A particle in an octomino

· · · A
B C D E
F · G ·
H · · ·

A to H are unit squares. Bound the lowest eigenvalue λ of the continuum −∇² in the lettered region, with ψ = 0 on its walls. How much does λ rise when one square is removed?

Bounds, including those on each rise, are rounded outwards (lower ones down, upper ones up). Gaps and rises come from the printed bounds.

Enlarging the region lowers λ, so the enclosing 4×4 box gives λ ≥ π²(1/16 + 1/16) ≥ 1.233. Rounding it into a disc of the same area 8 also lowers it (Faber–Krahn), so λ ≥ 2.4048²π/8 ≥ 2.271. Along a wall-to-wall chord of length ℓ, the kinetic energy is at least π²/ℓ² per unit probability. Summed over the axis-parallel chords through a point, 1/ℓ² is 1/16 + 1/9 = 25/144 in B; 1/16 + 1/4 = 5/16 in D and E; 1/16 + 1 = 17/16 in C; 1/9 + 1 = 10/9 in F and H; 1/4 + 1 = 5/4 in A and G. So λ ≥ 25π²/144 ≥ 1.713.

The inscribed 4×1 rectangle BCDE gives λ ≤ 17π²/16 ≤ 10.49. A better trial state mixes the normalized ground states of four rectangles, each extended by zero: u₁ on BCDE (4×1, level 10.49), u₂ on BFH (1×3, level 10.97), u₃ on AE (1×2, level 12.34) and u₄ on DG (1×2, level 12.34). Where they overlap, (∫uᵢuⱼ, ∫∇uᵢ·∇uⱼ) is (0.0859, 0.148) for u₁u₂; (0.144, 0.445) for u₁u₃; (0.347, 1.08) for u₁u₄. These are rounded to the safe side, and ψ = 10u₁ + 3u₂ + 2u₃ + 6u₄ has ∫ψ² ≥ 201.554 and ∫|∇ψ|² ≤ 1797.61, so λ ≤ 8.919.

Hersch's method gives each shared edge its own number p, and adds p∫ψ² over that edge to the energy on one side and −p∫ψ² on the other, which changes nothing in total. Each square then separates into intervals with these Robin coefficients at their ends (∞ at walls), and λ is at least the lowest square's level. The table gives each interval's two coefficients and its ground state, with rounded constants and coordinates measured within the square, and adds up the exact levels, each rounded down.

square | x ends: ground state | y ends: ground state | level ≥
A | (∞, ∞): sin(πx) | (−1.9, ∞): sinh(1.80(1−y)) | 9.86 − 3.24 = 6.62
B | (∞, −0.4): sin(1.26x) | (1.8, ∞): sin(2.25(1−y)) | 1.59 + 5.04 = 6.63
C | (0.4, −1.7): cosh(1.76x + 0.23) | (∞, ∞): sin(πy) | −3.12 + 9.86 = 6.74
D | (1.7, 0.4): cos(1.25x − 0.94) | (1.9, ∞): sin(2.27(1−y)) | 1.55 + 5.14 = 6.69
E | (−0.4, ∞): sin(1.26(1−x)) | (∞, 1.9): sin(2.27y) | 1.59 + 5.14 = 6.73
F | (∞, ∞): sin(πx) | (1.9, −1.8): sinh(1.80y + 1.8) | 9.86 − 3.24 = 6.62
G | (∞, ∞): sin(πx) | (∞, −1.9): sinh(1.80y) | 9.86 − 3.24 = 6.62
H | (∞, ∞): sin(πx) | (∞, −1.9): sinh(1.80y) | 9.86 − 3.24 = 6.62

Hence λ ≥ 6.62, set by A, F, G and H. Subdividing tightens this. Each row below uses the optimal p on its grid for the lower bound, and Rayleigh–Ritz with piecewise biquadratic functions for the upper one. Graded parts grow as 1:3:5:… from both ends.

parts per side | numbers p | functions | lower | upper | gap/upper | time
1 | 7 | 15 | 6.70 | 7.97 | 16% | 8 ms
2 equal | 46 | 93 | 7.04 | 7.84 | 10% | 20 ms
4 equal | 220 | 441 | 7.37 | 7.76 | 5.0% | 30 ms
8 equal | 952 | 1905 | 7.55 | 7.73 | 2.3% | 80 ms
8 graded | 952 | 1905 | 7.630 | 7.713 | 1.1% | 90 ms
16 graded | 3952 | 7905 | 7.686 | 7.710 | 0.31% | 0.6 s

The certificate's 6.62 closes 80% of the gap between Faber–Krahn's 2.271 and the upper bound 7.710.

Removing a square can only raise λ. The same method encloses the new level, here for six of the squares, favouring the well-occupied ones, beside the (uncertified) probability that each held before. Rises are measured from [7.686, 7.710].

removed | probability | lower | upper | rise
B, which cuts off FH | 1.4% | 7.729 | 7.771 | 0.24% to 1.2%
C, which cuts off BFH | 9.3% | 8.626 | 8.669 | 11% to 13%
D, which cuts off G and AE | 56% | 9.380 | 9.407 | 21% to 23%
E, which cuts off A | 20% | 8.939 | 8.968 | 15% to 17%
G | 11% | 9.094 | 9.120 | 17% to 19%
H | <0.1% | 7.671 | 7.712 | at most 0.34%